Frustrating spins 1/2 and 1 on a pair of edge-sharing tetrahedra

Sites 1, 2 have spin s = 1/2; sites 3, 4, 5, 6 have spin s = 1. H = Σ J Sᵢ·Sⱼ over 11 bonds:
J = 2 on 1–2
J = 1 on 1–3, 1–4, 1–5, 1–6
J = x on 2–3, 2–4, 2–5, 2–6, 3–4, 5–6
As x rises from 0, bound the first point x* at which the ground state's total spin changes.

Bounds are rounded outwards (lower ones down, upper ones up), and the intercepts and slopes of the states' lines are rounded up. Percentages come from the printed bounds.

Write H = A + xB. For x ≤ 0, Lieb–Mattis applies to the sublattices {1} and {2…6}, of spins 1/2 and 1/2 + 4×1 = 9/2, so S = 4. Let E be the lowest energy with S = 4, and F that of the other 5 sectors. Certified diagonalization (<0.1 s) gives, at x = 0:
S | multiplets | energy ≥ | slope ⟨B⟩ ≤
0 | 9 | −1.501 | −3.999
1 | 21 | −1.781 | −2.583
2 | 21 | −2.187 | −1.074
3 | 13 | −2.638 | 1.439
4 | 5 | −3.109 | 3.950
5 | 1 | 2.499 | 4.001

Split B into solvable pieces, with S(…) summing spins:
  0.5 S(2,3,4)² ≥ 0.5×(1/2)×(3/2) = 0.375; likewise S(2,5,6)²
Subtract the squares' s(s+1) terms, 1×0.75 + 2×2 = 4.75. So B ≥ 2×0.375 − 4.75 = −4. By Weyl, F ≥ −2.638 − 4x while E's state at x = 0 gives E ≤ −3.108 + 3.95x, so x* ≥ 0.47/7.95 ≥ 0.0591.

E and F are concave, so they lie above their chords and below their states' lines ⟨A⟩ + x⟨B⟩. The spin holds while one of E's lines is under F's chords, and has changed once one of F's lines is under E's chords. A coarse scan first finds the spin changed at x = 0.5, so start there.
x = 0.5: E ≥ −1.156 with line −3.067 + 3.824x, and F ≥ −3.501 (S = 0) with line −1.499 − 3.999x.
  −3.108 + 3.95x minus F's chord is −0.47 at 0 and 2.368 at 0.5, so x* ≥ 0.5×0.47/2.838 ≥ 0.082.
  S = 3's line from x = 0, −2.637 + 1.439x, minus E's chord is 0.472 at 0 and −0.7615 at 0.5, so x* ≤ 0.5×0.472/1.2335 ≤ 0.20.
x = 0.15: E ≥ −2.518 with line −3.107 + 3.932x, and F ≥ −2.424 (S = 3) with line −2.635 + 1.418x.
  [0, 0.15] is safe: at worst, at 0.15, −2.517 < −2.424.
  −3.107 + 3.932x minus F's chord is −0.0932 at 0.15 and 2.36 at 0.5, so x* ≥ 0.15 + 0.35×0.0932/2.4532 ≥ 0.163.
  −2.635 + 1.418x minus E's chord is 0.0957 at 0.15 and −0.77 at 0.5, so x* ≤ 0.15 + 0.35×0.0957/0.8657 ≤ 0.189.
x = 0.2: E ≥ −2.321 with line −3.1056 + 3.9235x, and F ≥ −2.4042 (S = 2) with line −2.1825 − 1.1081x.
  −3.1056 + 3.9235x minus F's chord is −0.093075 at 0.15 and 0.0833 at 0.2, so x* ≥ 0.15 + 0.05×0.093075/0.176375 ≥ 0.1763.
  −2.1825 − 1.1081x minus E's chord is 0.169285 at 0.15 and −0.08312 at 0.2, so x* ≤ 0.15 + 0.05×0.169285/0.252405 ≤ 0.1836.
x = 0.18: E ≥ −2.3995 with line −3.1062 + 3.9269x, and F ≥ −2.3821 (S = 2) with line −2.1833 − 1.1039x.
  [0.15, 0.18] is safe: at worst, at 0.18, −2.399 < −2.383.
  −3.1056 + 3.9235x minus F's chord is −0.01727 at 0.18 and 0.0833 at 0.2, so x* ≥ 0.18 + 0.02×0.01727/0.10057 ≥ 0.1834.
  −2.1833 − 1.1039x minus E's chord is 0.017498 at 0.18 and −0.08308 at 0.2, so x* ≤ 0.18 + 0.02×0.017498/0.100578 ≤ 0.1835.

So 0.1834 ≤ x* ≤ 0.1835. The width is 0.055% of the lower end, and Weyl's bound reached 32% of that end. To first order in x, S = 2 would cross at (−2.187 + 3.109)/(3.95 + 1.074) ≈ 0.184. Classical spins start to cant near 0.200. Further diagonalization finds a ground state with S = 2 at x = 0.184; S = 0 at x = 0.5, 1, 1.5, 2, 3, 5 and 10.